A rank-one comparison for the transverse-field Ising model on a graph of six sites and ten bonds

Each site has a spin ½ with Pauli matrices X, Y, Z, and a string is a product of these. Enclose the lowest eigenvalue E₀ of
  (a) H = Z₁Z₂ + Z₂Z₃ + Z₂Z₄ + Z₂Z₅ + Z₂Z₆ + Z₃Z₅ + Z₃Z₆ + 2Z₄Z₅ + 2Z₄Z₆ + 2Z₅Z₆ − 4X₁ − 5X₂ − 4X₃ − 4X₄ − 4X₅ − 4X₆
  (b) H = −2Z₁Z₂ − 2Z₂Z₃ − 2Z₂Z₄ − Z₂Z₅ − Z₂Z₆ − 2Z₃Z₅ − 2Z₃Z₆ − 2Z₄Z₅ − 2Z₄Z₆ − 2Z₅Z₆ − 2X₁ − 3X₂ − 3X₃ − 3X₄ − 3X₅ − 3X₆
  (c) H = −Z₁Z₂ − 2Z₂Z₃ − 2Z₂Z₄ − 2Z₂Z₅ − 2Z₂Z₆ − Z₃Z₅ − Z₃Z₆ − Z₄Z₅ − Z₄Z₆ − 2Z₅Z₆ − 2X₁ − 3X₂ − 2X₃ − 2X₄ − 3X₅ − 2X₆

Bounds, including intermediate ones, are rounded outwards (lower ones down, upper ones up). Percentages come from the rounded numbers as printed.

(a) Write H = T + V, with T the field. Flipping all spins changes neither. In the Z basis and in binary order from all up, with the first spin kept up, V = 13, 1, 1, −3, 3, −1, −1, 3, 7, −1, −1, −1, −3, −3, −3, 5, 3, −5, −5, −5, −3, −3, −3, 5, 1, −3, −3, 1, −5, −1, −1, 11. Adding the two minima gives E₀ ≥ −25 − 5 = −30.

By Perron–Frobenius the ground state is even under that flip, and an even excitation of T's ground state φ reverses at least two X's. In the even sector, T's lowest level is −25 and its next is Δ = 2(4 + 4) = 16 higher, so there T ≥ −9 − 16|φ⟩⟨φ|. With D = V + 16.91, this gives H + 25.91 ≥ D − Δ|φ⟩⟨φ|. As D is positive, the right side is nonnegative just when ⟨φ|D⁻¹|φ⟩ ≤ 1/Δ, and φ weights all configurations equally. Counting equal values of V together, 32⟨φ|D⁻¹|φ⟩ is
  4/11.91 + 9/13.91 + 7/15.91 + 4/17.91 + 3/19.91 + 2/21.91 + 1/23.91 + 1/27.91 + 1/29.91 ≤ 1.9993 ≤ 32/16,
which proves E₀ ≥ −25.91.

For an upper bound, take these blocks side by side (unnormalized, with Z = 1 on ↑):
  4|↑↑↑⟩ + 4|↑↑↓⟩ + 5|↑↓↑⟩ + 4|↑↓↓⟩ + 4|↓↑↑⟩ + 5|↓↑↓⟩ + 4|↓↓↑⟩ + 4|↓↓↓⟩ on sites 1, 2 and 3, with ⟨X₁⟩ = ⟨X₂⟩ = ⟨X₃⟩ = 72/73, ⟨Z₂⟩ = ⟨Z₃⟩ = 0, ⟨Z₁Z₂⟩ = ⟨Z₂Z₃⟩ = −9/73
  2|↑↑↑⟩ + 3|↑↑↓⟩ + 3|↑↓↑⟩ + 3|↑↓↓⟩ + 3|↓↑↑⟩ + 3|↓↑↓⟩ + 3|↓↓↑⟩ + 2|↓↓↓⟩ on sites 4, 5 and 6, with ⟨X₄⟩ = ⟨X₅⟩ = ⟨X₆⟩ = 30/31, ⟨Z₄⟩ = ⟨Z₅⟩ = ⟨Z₆⟩ = 0, ⟨Z₄Z₅⟩ = ⟨Z₄Z₆⟩ = ⟨Z₅Z₆⟩ = −5/31
A term's mean is the product of its parts' means in the blocks. This gives ⟨H⟩ = −9/73 − 9/73 + 2·(−5/31) + 2·(−5/31) + 2·(−5/31) − 4·(72/73) − 5·(72/73) − 4·(72/73) − 4·(30/31) − 4·(30/31) − 4·(30/31) ≤ −25.6491.

Hence −25.91 ≤ E₀ ≤ −25.6491, a gap of 40% of the trial energy's depth below the lowest level of the field alone (at −25). Numerically (uncertified) E₀ ≈ −25.8662, so the upper bound has 83% of the slack.

(b) Now V = −18, −4, −4, 2, −6, 0, 0, −2, −6, 0, 0, −2, 6, 4, 4, −6, −2, 8, 8, 10, 2, 4, 4, −2, 2, 4, 4, −2, 6, 0, 0, −14. Adding the two minima gives E₀ ≥ −17 − 18 = −35.

In the even sector, T's lowest level is −17 and its next is Δ = 2(2 + 3) = 10 higher, so there T ≥ −7 − 10|φ⟩⟨φ|. With D = V + 18.72, this gives H + 25.72 ≥ D − Δ|φ⟩⟨φ|. Then 32⟨φ|D⁻¹|φ⟩ is
  1/0.72 + 1/4.72 + 3/12.72 + 2/14.72 + 5/16.72 + 6/18.72 + 3/20.72 + 6/22.72 + 2/24.72 + 2/26.72 + 1/28.72 ≤ 3.1915 ≤ 32/10,
which proves E₀ ≥ −25.72.

For an upper bound, take these blocks side by side:
  |↑⟩ + 2|↓⟩ on site 1, with ⟨X₁⟩ = 4/5, ⟨Z₁⟩ = −3/5
  |↑⟩ + 4|↓⟩ on site 2, with ⟨X₂⟩ = 8/17, ⟨Z₂⟩ = −15/17
  |↑⟩ + 4|↓⟩ on site 3, with ⟨X₃⟩ = 8/17, ⟨Z₃⟩ = −15/17
  |↑⟩ + 4|↓⟩ on site 4, with ⟨X₄⟩ = 8/17, ⟨Z₄⟩ = −15/17
  |↑⟩ + 4|↓⟩ on site 5, with ⟨X₅⟩ = 8/17, ⟨Z₅⟩ = −15/17
  |↑⟩ + 4|↓⟩ on site 6, with ⟨X₆⟩ = 8/17, ⟨Z₆⟩ = −15/17
This gives ⟨H⟩ = −2·(−3/5)·(−15/17) − 2·(−15/17)·(−15/17) − 2·(−15/17)·(−15/17) − (−15/17)·(−15/17) − (−15/17)·(−15/17) − 2·(−15/17)·(−15/17) − 2·(−15/17)·(−15/17) − 2·(−15/17)·(−15/17) − 2·(−15/17)·(−15/17) − 2·(−15/17)·(−15/17) − 2·(4/5) − 3·(8/17) − 3·(8/17) − 3·(8/17) − 3·(8/17) − 3·(8/17) ≤ −22.1743.

Hence −25.72 ≤ E₀ ≤ −22.1743, a gap of 69% of the trial energy's depth below the lowest level of the field alone (at −17). Numerically E₀ ≈ −22.5556, so the lower bound has 89% of the slack.

(c) Now V = −15, −3, −3, 1, −7, 1, 1, 1, −7, 1, 1, 1, 1, 5, 5, 1, 3, 7, 7, 3, 3, 3, 3, −5, 3, 3, 3, −5, 3, −1, −1, −13. Adding the two minima gives E₀ ≥ −14 − 15 = −29.

In the even sector, T's lowest level is −14 and its next is Δ = 2(2 + 2) = 8 higher, so there T ≥ −6 − 8|φ⟩⟨φ|. With D = V + 15.6, this gives H + 21.6 ≥ D − Δ|φ⟩⟨φ|. Then 32⟨φ|D⁻¹|φ⟩ is
  1/0.6 + 1/2.6 + 2/8.6 + 2/10.6 + 2/12.6 + 2/14.6 + 9/16.6 + 9/18.6 + 2/20.6 + 2/22.6 ≤ 3.9799 ≤ 32/8,
which proves E₀ ≥ −21.6.

For an upper bound, take these blocks side by side:
  2|↑⟩ + 3|↓⟩ on site 1, with ⟨X₁⟩ = 12/13, ⟨Z₁⟩ = −5/13
  |↑⟩ + 5|↓⟩ on site 2, with ⟨X₂⟩ = 5/13, ⟨Z₂⟩ = −12/13
  |↑⟩ + 4|↓⟩ on site 3, with ⟨X₃⟩ = 8/17, ⟨Z₃⟩ = −15/17
  |↑⟩ + 4|↓⟩ on site 4, with ⟨X₄⟩ = 8/17, ⟨Z₄⟩ = −15/17
  |↑⟩ + 4|↓⟩ on site 5, with ⟨X₅⟩ = 8/17, ⟨Z₅⟩ = −15/17
  |↑⟩ + 5|↓⟩ on site 6, with ⟨X₆⟩ = 5/13, ⟨Z₆⟩ = −12/13
This gives ⟨H⟩ = −(−5/13)·(−12/13) − 2·(−12/13)·(−15/17) − 2·(−12/13)·(−15/17) − 2·(−12/13)·(−15/17) − 2·(−12/13)·(−12/13) − (−15/17)·(−15/17) − (−15/17)·(−12/13) − (−15/17)·(−15/17) − (−15/17)·(−12/13) − 2·(−15/17)·(−12/13) − 2·(12/13) − 3·(5/13) − 2·(8/17) − 2·(8/17) − 3·(8/17) − 2·(5/13) ≤ −18.8244.

Hence −21.6 ≤ E₀ ≤ −18.8244, a gap of 58% of the trial energy's depth below the lowest level of the field alone (at −14). Numerically E₀ ≈ −19.0578, so the lower bound has 92% of the slack.